A one-dimensional mixture of four Bose gases with contact repulsion

Spinless particles fill an infinite line, with ħ = 1, total density 1 and pair potentials λc δ(x − x′). We bound the ground-state energy per particle, E, at λ = 0.05, 0.1, 0.5 and 5.

Species | Density | Mass | c with A | c with B | c with C | c with D
A (boson) | 0.1 | 1 | 4 | 4 | 6 | 2
B (boson) | 0.1 | 4 | 4 | 4 | 1 | 2
C (boson) | 0.5 | 2 | 6 | 1 | 4 | 3
D (boson) | 0.3 | 1 | 2 | 2 | 3 | 8

Bounds on E and e(γ) are rounded outwards (lower ones down, upper ones up). Gaps come from the printed numbers.

A Lieb–Liniger gas of density n, inverse mass μ and coupling g has the energy density μn³e(γ)/2, with γ = g/(μn). Here e rises from γ at weak coupling to π²/3, and is enclosed from its integral equation, at the unrounded γ. The lowest state of any symmetry is bosonic, so this is a lower bound for any set of species that share μ and g. Split H into such pieces, where the μ's of those that hold a species add to at most its 1/mass, and the g's of those that hold a pair to at most its λc. The pieces' energies add to a lower bound.

λ | Piece | n | μ | g | γ | e(γ) ≥ | Energy
0.05 | ABCD | 1 | 0.14 | 0.05 | 0.357 | 0.2747 | 0.01923
0.05 | ACD | 0.9 | 0.14 | 0.05 | 0.397 | 0.3008 | 0.01535
0.05 | AB | 0.2 | 0.02 | 0.021 | 5.25 | 1.809 | 0.00014
0.05 | AC | 0.6 | 0.099 | 0.05 | 0.842 | 0.5591 | 0.00598
0.05 | BD | 0.4 | 0.09 | 0.05 | 1.39 | 0.8161 | 0.00235
0.05 | CD | 0.8 | 0.121 | 0.05 | 0.517 | 0.3760 | 0.01165
0.05 | A | 0.1 | 0.601 | 0.029 | 0.483 | 0.3552 | 0.00011
0.05 | D | 0.3 | 0.509 | 0.2 | 1.31 | 0.7821 | 0.00537
So E ≥ 0.0601. Unused coupling: AB 0.129, AC 0.15, BB 0.079.
0.1 | ABCD | 1 | 0.14 | 0.1 | 0.714 | 0.4906 | 0.03434
0.1 | ACD | 0.9 | 0.14 | 0.1 | 0.794 | 0.5337 | 0.02723
0.1 | AC | 0.6 | 0.094 | 0.1 | 1.77 | 0.9686 | 0.00983
0.1 | BD | 0.4 | 0.11 | 0.1 | 2.27 | 1.141 | 0.00402
0.1 | CD | 0.8 | 0.122 | 0.1 | 1.02 | 0.6511 | 0.02034
0.1 | A | 0.1 | 0.626 | 0.1 | 1.60 | 0.9013 | 0.00028
0.1 | D | 0.3 | 0.488 | 0.4 | 2.73 | 1.279 | 0.00843
So E ≥ 0.1044. Unused coupling: AB 0.3, AC 0.3, BB 0.2.
0.5 | ABCD | 1 | 0.16 | 0.5 | 3.13 | 1.384 | 0.1107
0.5 | ACD | 0.9 | 0.16 | 0.5 | 3.47 | 1.468 | 0.0856
0.5 | AC | 0.6 | 0.053 | 0.5 | 15.7 | 2.598 | 0.0149
0.5 | BD | 0.4 | 0.0865 | 0.5 | 14.5 | 2.550 | 0.0071
0.5 | CD | 0.8 | 0.126 | 0.5 | 4.96 | 1.762 | 0.0568
0.5 | A | 0.1 | 0.627 | 0.5 | 7.97 | 2.143 | 0.0007
0.5 | B | 0.1 | 0.0035 | 1 | 2860 | 3.285 | 6×10⁻⁶
0.5 | D | 0.3 | 0.4675 | 2 | 14.3 | 2.542 | 0.0160
So E ≥ 0.291. Unused coupling: AB 1.5, AC 1.5.
5 | ABCD | 1 | 0.25 | 5 | 20.0 | 2.724 | 0.3405
5 | ACD | 0.9 | 0.25 | 5 | 22.2 | 2.773 | 0.2527
5 | A | 0.1 | 0.5 | 10 | 200 | 3.225 | 0.0008
5 | D | 0.3 | 0.5 | 30 | 200 | 3.225 | 0.0218
So E ≥ 0.615. Unused coupling: AB 15, AC 20, BB 15, BD 5, CC 10, CD 5.

From above, a group of species shares one Lieb–Liniger wavefunction, with μ averaged over its particles and g over its pairs. Groups that overlap are independent, and add the mean field λc n n′ for each two of their species. Separate domains divide the line; n is then the density inside one, and its energy is weighted by its share.

λ | Group | Domain (share) | n | μ | g | γ | e(γ) ≤ | Energy
0.05 | A | 1 (0.11) | 10/11 | 1 | 0.2 | 0.220 | 0.1794 | 0.00741
0.05 | B | 2 (0.89) | 10/89 | 0.25 | 0.2 | 7.12 | 2.056 | 0.00032
0.05 | C | 2 (0.89) | 50/89 | 0.5 | 0.2 | 0.712 | 0.4895 | 0.01931
0.05 | D | 2 (0.89) | 30/89 | 1 | 0.4 | 1.19 | 0.7273 | 0.01240
Mean field adds 0.03146, so E ≤ 0.0709.
0.1 | A | 1 (0.11) | 10/11 | 1 | 0.4 | 0.440 | 0.3286 | 0.01358
0.1 | B | 2 (0.89) | 10/89 | 0.25 | 0.4 | 14.2 | 2.542 | 0.00040
0.1 | CD | 2 (0.89) | 80/89 | 11/16 | 0.409375 | 0.662 | 0.4617 | 0.10259
Mean field adds 0.01236, so E ≤ 0.1290.
0.5 | A | 1 (0.46) | 5/23 | 1 | 2 | 9.20 | 2.251 | 0.0053
0.5 | D | 1 (0.46) | 15/23 | 1 | 4 | 6.13 | 1.937 | 0.1236
0.5 | B | 2 (0.54) | 5/27 | 0.25 | 2 | 43.2 | 3.006 | 0.0013
0.5 | C | 2 (0.54) | 25/27 | 0.5 | 2 | 4.32 | 1.649 | 0.1767
Mean field adds 0.1115, so E ≤ 0.419.
5 | AD | 1 (0.46) | 20/23 | 1 | 27.5 | 31.6 | 2.912 | 0.4404
5 | BC | 2 (0.54) | 10/9 | 11/24 | 95/6 | 31.1 | 2.906 | 0.4933
So E ≤ 0.934.

Method | λ = 0.05 | λ = 0.1 | λ = 0.5 | λ = 5
E ≥, pieces of one species (0.03 s per λ) | 0.0282 | 0.0463 | 0.102 | 0.142
E ≥, pieces of up to two species (0.1 s) | 0.0532 | 0.0914 | 0.241 | 0.432
E ≥, pieces of up to three species (0.2 s) | 0.0597 | 0.1034 | 0.287 | 0.566
E ≥, pieces of up to four species (0.2 s) | 0.0601 | 0.1044 | 0.291 | 0.615
E ≤, all independent | 0.0763 | 0.1424 | 0.583 | 4.943
E ≤, one group | 0.0740 | 0.1340 | 0.434 | 0.966
E ≤, all apart | 0.0953 | 0.1687 | 0.496 | 0.946
E ≤, best grouping | 0.0709 | 0.1290 | 0.419 | 0.934
best gap/upper bound | 15% | 19% | 31% | 34%